Temple and Schur bounds for Cr₅ as a 5-site fragment of the triangular lattice

All 5 sites are Cr³⁺ (s = 3/2). H = Σ J Sᵢ·Sⱼ over 6 bonds (model values, cm⁻¹):
J = 20 on 2–3, 2–4, 3–4, 3–5, 4–5
J = 4 on 1–2
Bound E(S), the lowest energy of total spin S, and find the ground state's spin.

Bounds are rounded outwards (lower ones down, upper ones up), and the terms of Schur's sum are rounded up. Errors and differences come from the printed numbers.

With S(…) summing spins, H is H₀ = 20 S(2,5)·S₄ + 20 S(2,4,5)·S₃ plus V = 4 S₁·S₂. If S(2,5), S(2,4,5) and S(2,3,4,5) have spins a, b and c, H₀ has Kambe's levels ε = −10 a(a+1) + 10 c(c+1) − 75. Also 4 S₁·S₂ ≥ −4×(3/2)×(3/2 + 1) = −15.

By Weyl, a sector's nth level is at least its nth ε − 15; ρ is this bound for n = 2. Its first Kambe state has ⟨H⟩ = η ≥ E, where each bond of V adds J × projection factors × the dot product of the groups it joins. V's squared elements w to other states follow from 6j symbols, and only nonzero ones are listed. Temple gives E ≥ η − Σw/(ρ − η) if η < ρ. The Schur complement gives E ≥ L if L < ρ and Σ w/(ε − 15 − L) ≤ η − L.

S = 3/2, 34 multiplets: (a, b, c) = (3, 3/2, 0) at ε = −195, (3, 3/2, 1) at −175, (3, 5/2, 1) at −175, (2, 3/2, 0) at −135, …
  η = −195 + 0 = −195, and ρ = −190.
  To (3, 3/2, 1) at −175: w = 4²×3 = 48
  To (3, 5/2, 1) at −175: w = 4²×3/4 = 12
  To (2, 1/2, 1) at −115: w = 4²×21/32 = 10.5
  To (2, 3/2, 1) at −115: w = 4²×21/80 = 4.2
  To (2, 5/2, 1) at −115: w = 4²×3/160 = 0.3
  Temple: E ≥ −195 − 75/5 ≥ −210.00.
  Schur: L = −200.78 works, as 48/10.78 + 12/10.78 + 10.5/70.78 + 4.2/70.78 + 0.3/70.78 ≤ 4.4527 + 1.1132 + 0.1484 + 0.0594 + 0.0043 = 5.778 ≤ 5.78.

S = 1/2, 20 multiplets: (a, b, c) = (3, 3/2, 1) at ε = −175, (3, 5/2, 1) at −175, (3, 3/2, 2) at −135, (3, 5/2, 2) at −135, …
  η = −175 + 4×(2/5)×(−5/2) = −179. The lowest ε is degenerate, so Weyl's E ≥ −190 stands.

S = 5/2, 36 multiplets: (a, b, c) = (3, 3/2, 1) at ε = −175, (3, 5/2, 1) at −175, (3, 3/2, 2) at −135, (3, 5/2, 2) at −135, …
  η = −175 + 4×(2/5)×(3/2) = −172.6. The lowest ε is degenerate, so Weyl's E ≥ −190 stands.

Diagonalization certifies −198.0485 ≤ E(3/2) ≤ −198.0484. Errors from that upper end, relative to η − E ≈ −195 + 198.0484 = 3.0484, with Schur and Ritz keeping the lowest Kambe states exactly:
  Weyl: ≥ −210 (392%)
  Temple: ≥ −210.00 (392%)
  1 state: ≥ −200.78 (90%), ≤ −195 (100%)
  3 states: ≥ −198.125 (2.5%), ≤ −197.75 (9.8%)
  7 states: ≥ −198.099 (1.7%), ≤ −197.82 (7.5%)
  10 states: ≥ −198.0498 (0.046%), ≤ −198.038 (0.34%)
  23 states: ≥ −198.0486 (<0.01%), ≤ −198.0479 (0.016%)
Second-order perturbation theory, −195 − 48/20 − 12/20 − 10.5/80 − 4.2/80 − 0.3/80 ≈ −198.19, is too low by 4.6% of η − E.

For other spins Weyl gives E(7/2) ≥ −150 from (3, 3/2, 2), E(9/2) ≥ −90 from (3, 3/2, 3), E(11/2) ≥ −10 from (3, 5/2, 4), and no less for the rest. So S = 3/2 is lowest, by between −190 + 198.0484 = 8.0484 and −179 + 198.0485 = 19.0485 cm⁻¹.